Which excitation classes a density-matrix bound needs: phosphinophosphaethyne (H₂PCP), (8e, 7o)

The model geometry is Cs, with these bond lengths in Å: C–P1 1.55; C–P2 1.77; P2–H1, P2–H2 1.39. Angles: P1–C–P2 180°, H1–P2–C 100°, H1–P2–H2 97°. H is the Coulomb Hamiltonian of 8 electrons in the 7 natural orbitals of a ¹A′ CASSCF/def2-SVP solution, with 15 inner orbitals (12 a′, 3 a″) kept full. This finite model is defined by its integrals in double precision, and its lower bounds say nothing about the continuum.

Orbitals (Cs labels; main atomic weights):
1 (a′): mainly s; P1 3s 78%, C 2p 11%
2 (a′): σ(C–P1); P1 3p 53%, C 2p 21%
3 (a′): π(C–P1); P1 3p 50%, C 2p 48%
4 (a″): π(C–P1); C 2p 51%, P1 3p 47%
5 (a″): π*(C–P1); P1 3p 52%, C 2p 46%
6 (a′): π*(C–P1); C 2p 49%, P1 3p 48%
7 (a′): σ*(C–P1); P1 3p 44%, C 2s 27%

The determinant Φ with occupations |2222000⟩ lies at −720.1982 hartree. E is H's lowest singlet eigenvalue, in millihartree (mEh) from there, and −E will be called the correlation energy. If operators are sorted by whether each index is filled or empty in Φ, which classes tighten the lower bound?

Energy bounds are rounded outwards (lower ones down, upper ones up). The gaps and percentages that follow come from the printed numbers.

⟨H⟩ is linear in the one- and two-electron density matrices (the moments), so its minimum under conditions that every state obeys is a lower bound, here certified in interval arithmetic. The minimizing moments are called the optimum. With annihilators a, occupations n = a†a and their total N, ⟨B†B⟩ ≥ 0 for any linear combination B of monomials aa (D), a†a† (Q) or a†a (G). For aaa (T1) or a†aa (T2), the three-electron terms cancel in ⟨B†B + BB†⟩ ≥ 0. The moments are spin-invariant, and obey the sum rules ⟨X(N − 8)⟩ = ⟨XS_z⟩ = 0 for X = 1 or a†a.

Full CI (260 ¹A′ functions) gives a state Ψ with the leading weights |2222000⟩ 0.910, |2211110⟩ 0.022, |2220200⟩ 0.020, |2202020⟩ 0.019, |2112011⟩ 0.0067, |2121101⟩ 0.0065 and occupations 1.992, 1.974, 1.923, 1.922, 0.083, 0.081, 0.026. Ψ proves E ≤ −105.925 and is numerically exact, so a lower bound's gap to that is its own slack. DQG gives E ≥ −114.38 in 0.1 s, a gap of 8.455 mEh, or 8.0% of the correlation energy.

Write o for an annihilator on the filled orbitals 1, 2, 3 and 4, and v for one on the empty 5, 6 and 7. The column Φ has ⟨B†B⟩, or ⟨B†B + BB†⟩, in Φ for a monomial B on distinct spin orbitals. Moments are uncertified. Barring one class of monomials from the B of DQG gives:
class | monomials | Φ | E ≥ without it | factor on the gap
oo (D) | C(8,2) = 28 | 1 | −117.45 | ×1.36
ov (D) | 8×6 = 48 | 0 | −114.43 | ×1.01
vv (D) | C(6,2) = 15 | 0 | −117.45 | ×1.36
o†o† (Q) | C(8,2) = 28 | 0 | −129.0 | ×2.73
o†v† (Q) | 8×6 = 48 | 0 | −118.40 | ×1.48
v†v† (Q) | C(6,2) = 15 | 1 | −126.2 | ×2.40
o†o (G) | 8×8 = 64 | 0 | −133.5 | ×3.26
o†v (G) | 8×6 = 48 | 0 | −574 | ×55.4
v†o (G) | 6×8 = 48 | 1 | −565 | ×54.3
v†v (G) | 6×6 = 36 | 0 | −124.34 | ×2.18

Without vv, the optimum violates D, for example on orbitals 3 [π(C–P1)] and 5, 6 [π*(C–P1)]. Take B₁ = a₃↓a₃↑, B₂ = a₅↓a₅↑ and B₃ = a₆↓a₆↑.
rounded mean of | Ψ | optimum
B₁†B₁ = n₃↑n₃↓ | 0.946 | 0.943
B₂†B₂ = n₅↑n₅↓ | 0.026 | 0.025
B₃†B₃ = n₆↑n₆↓ | 0.025 | 0.023
B₁†B₂ = a†₃↑a†₃↓a₅↓a₅↑ | −0.016 | −0.028
B₁†B₃ = a†₃↑a†₃↓a₆↓a₆↑ | −0.141 | −0.157
B₂†B₃ = a†₅↑a†₅↓a₆↓a₆↑ | 0.006 | −0.012
For B = B₁ + 2B₂ + 4B₃, the last column gives ⟨B†B⟩ = 0.943 + 4×0.025 + 16×0.023 − 4×0.028 − 8×0.157 − 16×0.012 = −0.149, against 0.354 in Ψ.

Without o†o†, the optimum violates Q, for example on orbitals 3 [π(C–P1)] and 6 [π*(C–P1)]. Take B₁ = a†₆↑a†₆↓ and B₂ = a†₃↑a†₃↓.
rounded mean of | Ψ | optimum
B₁†B₁ = (1−n₆↑)(1−n₆↓) = 1 − n₆↑ − n₆↓ + n₆↑n₆↓ | 0.944 | 0.934
B₂†B₂ = (1−n₃↑)(1−n₃↓) = 1 − n₃↑ − n₃↓ + n₃↑n₃↓ | 0.023 | 0.018
B₁†B₂ = a₆↓a₆↑a†₃↑a†₃↓ = a†₃↑a†₃↓a₆↓a₆↑ | −0.141 | −0.168
In the last column the cross term's size exceeds the Cauchy–Schwarz limit √(0.934×0.018) = 0.130. For B = B₁ + 4B₂, ⟨B†B⟩ = 0.934 + 16×0.018 − 8×0.168 = −0.122, against 0.184 in Ψ.

Without o†v, the optimum violates G, for example on orbitals 3, 4 [π(C–P1)] and 5, 6 [π*(C–P1)]. Take B₁ = a†₅↑a₄↑, B₂ = a†₃↑a₆↑ and B₃ = a†₄↓a₅↓.
rounded mean of | Ψ | optimum
B₁†B₁ = n₄↑(1−n₅↑) = n₄↑ − n₄↑n₅↑ | 0.956 | 0.839
B₂†B₂ = (1−n₃↑)n₆↑ = n₆↑ − n₃↑n₆↑ | 0.036 | 0.156
B₃†B₃ = (1−n₄↓)n₅↓ = n₅↓ − n₄↓n₅↓ | 0.036 | 0.156
B₁†B₂ = a†₄↑a₅↑a†₃↑a₆↑ = −a†₃↑a†₄↑a₆↑a₅↑ | 0.050 | 0.363
B₁†B₃ = a†₄↑a₅↑a†₄↓a₅↓ = a†₄↑a†₄↓a₅↓a₅↑ | −0.145 | −0.362
B₂†B₃ = a†₆↑a₃↑a†₄↓a₅↓ = −a†₄↓a†₆↑a₅↓a₃↑ | −0.017 | 0.001
For B = B₁ − B₂ + B₃, the last column gives ⟨B†B⟩ = 0.839 + 0.156 + 0.156 − 2×0.363 − 2×0.362 − 2×0.001 = −0.301, against 0.672 in Ψ.

Now add one three-index class to DQG. An eigenvalue is the least value of a condition's mean square over B with coefficients of norm 1, here at the DQG optimum (– if above −10⁻⁵).
class | monomials | Φ | eigenvalue | E ≥ | gap closed
ooo (T1) | C(8,3) = 56 | 1 | – | −114.38 | 0%
oov (T1) | C(8,2)×6 = 168 | 0 | −0.0067 | −112.47 | 23%
ovv (T1) | 8×C(6,2) = 120 | 0 | −0.0047 | −113.67 | 8.4%
vvv (T1) | C(6,3) = 20 | 1 | – | −114.38 | 0%
o†oo (T2) | 8×C(8,2) = 224 | 0 | −0.0011 | −114.25 | 1.5%
o†ov (T2) | 8×8×6 = 384 | 0 | −0.0058 | −111.85 | 30%
o†vv (T2) | 8×C(6,2) = 120 | 1 | – | −114.38 | 0%
v†oo (T2) | 6×C(8,2) = 168 | 1 | – | −114.38 | 0%
v†ov (T2) | 6×8×6 = 288 | 0 | −0.0046 | −113.66 | 8.5%
v†vv (T2) | 6×C(6,2) = 90 | 0 | – | −114.38 | 0%

Within o†ov, the DQG optimum violates T2, for example on orbitals 3, 4 [π(C–P1)] and 5, 6 [π*(C–P1)]. Take B₁ = a†₄↓a₅↑a₃↑, B₂ = a†₄↓a₆↑a₄↑ and B₃ = a†₃↓a₅↑a₄↑ (braces are anticommutators).
rounded mean of | Ψ | DQG
{B₁†, B₁} = n₃↑(1−n₄↓)n₅↑ + (1−n₃↑)n₄↓(1−n₅↑) = n₄↓ − n₃↑n₄↓ + n₃↑n₅↑ − n₄↓n₅↑ | 0.0450 | 0.0507
{B₂†, B₂} = n₄↑(1−n₄↓)n₆↑ + (1−n₄↑)n₄↓(1−n₆↑) | 0.0194 | 0.0239
{B₃†, B₃} = (1−n₃↓)n₄↑n₅↑ + n₃↓(1−n₄↑)(1−n₅↑) | 0.0015 | 0.0000
{B₁†, B₂} = [(1−n₄↓) + n₄↓]a†₃↑a†₅↑a₆↑a₄↑ = a†₃↑a†₅↑a₆↑a₄↑ | 0.0281 | 0.0342
{B₁†, B₃} = −[n₅↑ + (1−n₅↑)]a†₃↑a†₃↓a₄↓a₄↑ = −a†₃↑a†₃↓a₄↓a₄↑ | −0.0046 | 0.0012
{B₂†, B₃} = −[n₄↑ + (1−n₄↑)]a†₃↓a†₆↑a₅↑a₄↓ = −a†₃↓a†₆↑a₅↑a₄↓ | −0.0026 | −0.0015
For B = B₁ − 2B₂ − 3B₃, the last column gives ⟨B†B + BB†⟩ = 0.0507 + 4×0.0239 + 9×0.0000 − 4×0.0342 − 6×0.0012 − 12×0.0015 = −0.0157, against 0.0201 in Ψ. Alone, this 3×3 block gives E ≥ −114.35, closing 0.4% of the gap.

Two classes in the same B also bring their cross terms. The best six of the 21 pairs within T1 or T2:
pair | their separate shares | E ≥ | gap closed
o†oo with v†ov | 1.5% and 8.5% | −110.87 | 42%
o†ov with v†vv | 30% and 0% | −110.93 | 41%
o†ov with v†oo | 30% and 0% | −110.95 | 41%
o†ov with v†ov | 30% and 8.5% | −111.40 | 35%
o†oo with o†ov | 1.5% and 30% | −111.56 | 33%
ooo with ovv | 0% and 8.4% | −111.75 | 31%

Across o†oo and v†ov, the DQG optimum violates T2, for example on orbitals 2 [σ(C–P1)], 3, 4 [π(C–P1)], 5, 6 [π*(C–P1)] and 7 [σ*(C–P1)]. Take B₁ = a†₄↓a₃↓a₃↑, B₂ = a†₅↓a₆↑a₃↓ and B₃ = a†₅↓a₇↑a₂↓, with {B₁†, B₃} = 0.
rounded mean of | Ψ | DQG
{B₁†, B₁} = n₃↑n₃↓(1−n₄↓) + (1−n₃↑)(1−n₃↓)n₄↓ = n₄↓ + n₃↑n₃↓ − n₃↑n₄↓ − n₃↓n₄↓ | 0.0451 | 0.0487
{B₂†, B₂} = n₃↓(1−n₅↓)n₆↑ + (1−n₃↓)n₅↓(1−n₆↑) | 0.0111 | 0.0069
{B₃†, B₃} = n₂↓(1−n₅↓)n₇↑ + (1−n₂↓)n₅↓(1−n₇↑) | 0.0088 | 0.0050
{B₁†, B₂} = −[n₃↓ + (1−n₃↓)]a†₃↑a†₅↓a₆↑a₄↓ = −a†₃↑a†₅↓a₆↑a₄↓ | −0.0166 | −0.0186
{B₂†, B₃} = [(1−n₅↓) + n₅↓]a†₃↓a†₆↑a₇↑a₂↓ = a†₃↓a†₆↑a₇↑a₂↓ | 0.0022 | 0.0042
For B = B₁ + 2B₂ − B₃, the last column gives ⟨B†B + BB†⟩ = 0.0487 + 4×0.0069 + 0.0050 − 4×0.0186 − 4×0.0042 = −0.0099, against 0.0231 in Ψ. Alone, this 3×3 block gives E ≥ −114.34, closing 0.5% of the gap.

Across o†ov and v†vv, the DQG optimum violates T2, for example on orbitals 2 [σ(C–P1)], 3, 4 [π(C–P1)], 5, 6 [π*(C–P1)] and 7 [σ*(C–P1)]. Take B₁ = a†₅↓a₆↓a₆↑, B₂ = a†₄↓a₇↓a₂↑ and B₃ = a†₄↓a₆↓a₃↑, with {B₁†, B₂} = 0.
rounded mean of | Ψ | DQG
{B₁†, B₁} = (1−n₅↓)n₆↑n₆↓ + n₅↓(1−n₆↑)(1−n₆↓) = n₅↓ − n₅↓n₆↑ − n₅↓n₆↓ + n₆↑n₆↓ | 0.0489 | 0.0524
{B₂†, B₂} = n₂↑(1−n₄↓)n₇↓ + (1−n₂↑)n₄↓(1−n₇↓) | 0.0091 | 0.0078
{B₃†, B₃} = n₃↑(1−n₄↓)n₆↓ + (1−n₃↑)n₄↓(1−n₆↓) | 0.0093 | 0.0061
{B₁†, B₃} = [n₆↓ + (1−n₆↓)]a†₄↓a†₆↑a₅↓a₃↑ = a†₄↓a†₆↑a₅↓a₃↑ | 0.0166 | 0.0186
{B₂†, B₃} = [(1−n₄↓) + n₄↓]a†₂↑a†₇↓a₆↓a₃↑ = a†₂↑a†₇↓a₆↓a₃↑ | 0.0022 | 0.0042
For B = B₁ + B₂ − 3B₃, the last column gives ⟨B†B + BB†⟩ = 0.0524 + 0.0078 + 9×0.0061 − 6×0.0186 − 6×0.0042 = −0.0217, against 0.0289 in Ψ. Alone, this 3×3 block gives E ≥ −114.35, closing 0.4% of the gap.

From the best pair, classes are added according to the eigenvalue that they expose at the last optimum.
added | eigenvalue | spin-adapted operators | E ≥ | gap over −E | DQG gap closed | seconds
o†oo, v†ov | −0.0081 | 196 | −110.87 | 4.7% | 42% | 0.3
o†ov | −0.0014 | 340 | −109.87 | 3.7% | 53% | 0.8
o†vv | −0.0022 | 388 | −108.13 | 2.1% | 74% | 1
v†oo | −0.0019 | 454 | −107.358 | 1.4% | 83% | 1.2
v†vv | −0.00061 | 490 | −106.819 | 0.84% | 89% | 1.5
ooo, oov, ovv, vvv | not calculated | 637 | −106.819 | 0.84% | 89% | 1.7

With 31% of the operators, o†oo and v†ov bring 46% of what all of T1 and T2 bring.